Bounds on the width of the lowest band of a planar rotor in the potential −cos φ − cos 2φ + cos 4φ

A planar rotor has H = (n − g)² + V in units of its rotational constant, with V = −cos φ − cos 2φ + cos 4φ and n = −i d/dφ on functions of period 2π. A flux of g quanta threads its ring. Bound the width of the lowest band, Δ, which is the ground energy at g = ½ minus that at g = 0.

Bounds, including derived ones, are rounded outwards (lower ones down, upper ones up). The relative width of Δ's interval comes from the printed numbers.

Gauging g away makes ψ periodic at g = 0 and antiperiodic at g = ½. Let E₀ be the lowest periodic level, and E₊ and E₋ the lowest even and odd antiperiodic ones, so that Δ = min(E₊, E₋) − E₀. In z = cos φ, V = 8z⁴ − 10z² − z + 2. Each of these states has the sign of a known function G, so μₜ = ∫zᵗ Gψ dφ are moments of a positive measure (Handy and Bessis). Write (H − E)Gh = GR, with primes for d/dz. Then ∫GRψ = 0 for h = zᵗ is their recursion, and their Hankel minors are nonnegative.
For E₀, with G = 1 and μ₀ = 1:
  R = (z² − 1)h″ + zh′ + (8z⁴ − 10z² − z + 2 − E)h
  8μₜ₊₄ − 10μₜ₊₂ − μₜ₊₁ + [(t² + 2) − E]μₜ − t(t − 1)μₜ₋₂ = 0
  μ₄ = −0.25 + 0.125E + 0.125μ₁ + 1.25μ₂
  μ₅ = −0.375μ₁ + 0.125Eμ₁ + 0.125μ₂ + 1.25μ₃
  μ₆ = (−2 + 5E + 5μ₁ + 26μ₂ + 4Eμ₂ + 4μ₃)/32
  μ₂μ₄ − μ₃² = −0.25μ₂ + 0.125Eμ₂ + 0.125μ₁μ₂ + 1.25μ₂² − μ₃² ≥ 0
For E₊, with G = cos(φ/2) and μ₀ = 1:
  R = (z² − 1)h″ + (2z − 1)h′ + (8z⁴ − 10z² − z + 2.25 − E)h
  8μₜ₊₄ − 10μₜ₊₂ − μₜ₊₁ + [0.25(4t² + 4t + 9) − E]μₜ − tμₜ₋₁ − t(t − 1)μₜ₋₂ = 0
  μ₄ = (−9 + 4E + 4μ₁ + 40μ₂)/32
  μ₅ = (4 − 17μ₁ + 4Eμ₁ + 4μ₂ + 40μ₃)/32
  μ₆ = (−13 + 20E + 52μ₁ + 68μ₂ + 16Eμ₂ + 16μ₃)/128
  μ₂μ₄ − μ₃² = (−9μ₂ + 4Eμ₂ + 4μ₁μ₂ + 40μ₂² − 32μ₃²)/32 ≥ 0
For E₋, with G = sin(φ/2) and μ₀ = 1:
  R = (z² − 1)h″ + (2z + 1)h′ + (8z⁴ − 10z² − z + 2.25 − E)h
  8μₜ₊₄ − 10μₜ₊₂ − μₜ₊₁ + [0.25(4t² + 4t + 9) − E]μₜ + tμₜ₋₁ − t(t − 1)μₜ₋₂ = 0
  μ₄ = (−9 + 4E + 4μ₁ + 40μ₂)/32
  μ₅ = (−4 − 17μ₁ + 4Eμ₁ + 4μ₂ + 40μ₃)/32
  μ₆ = (−13 + 20E − 12μ₁ + 68μ₂ + 16Eμ₂ + 16μ₃)/128
  μ₂μ₄ − μ₃² = (−9μ₂ + 4Eμ₂ + 4μ₁μ₂ + 40μ₂² − 32μ₃²)/32 ≥ 0

An h with R > 0 contradicts this, and so excludes E. For G = 1 and E = −0.69,
  h = −z⁶ − 2z⁵ − 1.2z⁴ + 2.8z³ + 5.8z² + 5.3z + 4.36
  h′ = −6z⁵ − 10z⁴ − 4.8z³ + 8.4z² + 11.6z + 5.3
  h″ = −30z⁴ − 40z³ − 14.4z² + 16.8z + 11.6
  R = −8z¹⁰ − 16z⁹ + 0.4z⁸ + 43.4z⁷ + 21.71z⁶ − 39.78z⁵ − 18.348z⁴ + 13.932z³ + 4.302z² − 1.603z + 0.1284
R is positive for −1 < z < 1, with minimum 0.017 at z ≈ 0.129. As h > 0 too, the local energy E + R/h exceeds E, and E₀ > −0.69 (Barta).
For G = 1 and E = −0.64,
  h = z⁶ + 2z⁵ + z⁴ − 2.8z³ − 5.4z² − 5.3z − 3.95
  h′ = 6z⁵ + 10z⁴ + 4z³ − 8.4z² − 10.8z − 5.3
  h″ = 30z⁴ + 40z³ + 12z² − 16.8z − 10.8
  R = 8z¹⁰ + 16z⁹ − 2z⁸ − 43.4z⁷ − 16.56z⁶ + 39.88z⁵ + 13.84z⁴ − 14.192z³ − 3.056z² + 1.458z + 0.372
R is positive for −1 < z < 1, with minimum 0.017 at z ≈ 0.935. Here h < 0, so the local energy E + R/h is below E, and E₀ < −0.64.
For G = cos(φ/2) and E = −0.653,
  h = z⁸ − 0.4z⁷ − 3z⁶ − 2.5z⁵ − 2.2z⁴ + 2.6z³ + 9.71z² + 9.246z + 9.924
  h′ = 8z⁷ − 2.8z⁶ − 18z⁵ − 12.5z⁴ − 8.8z³ + 7.8z² + 19.42z + 9.246
  h″ = 56z⁶ − 16.8z⁵ − 90z⁴ − 50z³ − 26.4z² + 15.6z + 19.42
  R = 8z¹² − 3.2z¹¹ − 34z¹⁰ − 17z⁹ + 87.703z⁸ + 17.2388z⁷ − 85.729z⁶ + 2.7105z⁵ + 31.8054z⁴ − 4.6222z³ − 3.43787z² + 0.389138z + 0.143372
R is positive for −1 < z < 1. Also h > 0, so E₊ > −0.653.
For G = cos(φ/2) and E = −0.646,
  h = −z⁸ + 3.7z⁶ + 3.5z⁵ + 2.5z⁴ − 3.4z³ − 11.55z² − 11.4z − 11.9
  h′ = −8z⁷ + 22.2z⁵ + 17.5z⁴ + 10z³ − 10.2z² − 23.1z − 11.4
  h″ = −56z⁶ + 111z⁴ + 70z³ + 30z² − 20.4z − 23.1
  R = −8z¹² + 39.6z¹⁰ + 29z⁹ − 91.896z⁸ − 57.9z⁷ + 101.2152z⁶ + 33.236z⁵ − 47.56z⁴ − 5.0964z³ + 7.8512z² − 0.4144z + 0.0376
R is positive for −1 < z < 1, with minimum 0.0039 at z ≈ 0.625. Here h < 0, so the local energy E + R/h is below E, and E₊ < −0.646.
Together these prove only E₊ − E₀ < 0.044. The table has the best bounds found as more moments are used, each with an exactly checked h. Diagonalization guides the search for E.

moments up to | E₀ | E₊ | E₋ | Δ | seconds
z⁴ | [−1.93, 2.03] | [−1.69, 2.28] | [−1.68, 2.29] | ≤ 4.21 | 0.07
z⁶ | [−1.43, 0.10] | [−1.42, 0.11] | [−0.29, 1.69] | ≤ 1.54 | 0.08
z⁸ | [−0.94, −0.17] | [−0.81, −0.47] | [0.59, 0.75] | ≤ 0.47 | 0.09
z¹⁰ | [−0.682, −0.646] | [−0.668, −0.631] | [0.622, 0.702] | ≤ 0.051 | 0.1
z¹² | [−0.671, −0.657] | [−0.6524, −0.6469] | [0.6593, 0.6614] | [0.0046, 0.0241] | 0.1
z¹⁶ | [−0.664243, −0.664167] | [−0.649884, −0.649854] | [0.6604414, 0.660452] | [0.014283, 0.014389] | 0.2
z²⁰ | [−0.66420513, −0.66420490] | [−0.649868114, −0.649868036] | [0.660446052, 0.660446077] | [0.014336786, 0.014337094] | 0.3

The last interval for Δ has a width of 2.1×10⁻⁵ times its midpoint. At g = ½ the ground state is even about φ = 0 in this gauge, and the first excitation energy lies in [1.310314088, 1.310314191].

The same method gives Δ as the moment of inertia is scaled, with V and the unit of energy kept.

factor | Δ
0.5 | [0.130806, 0.130829]
1 | [0.014336786, 0.014337094]
2 | [0.00057812, 0.00057871]
3 | [0.000052188, 0.000052213]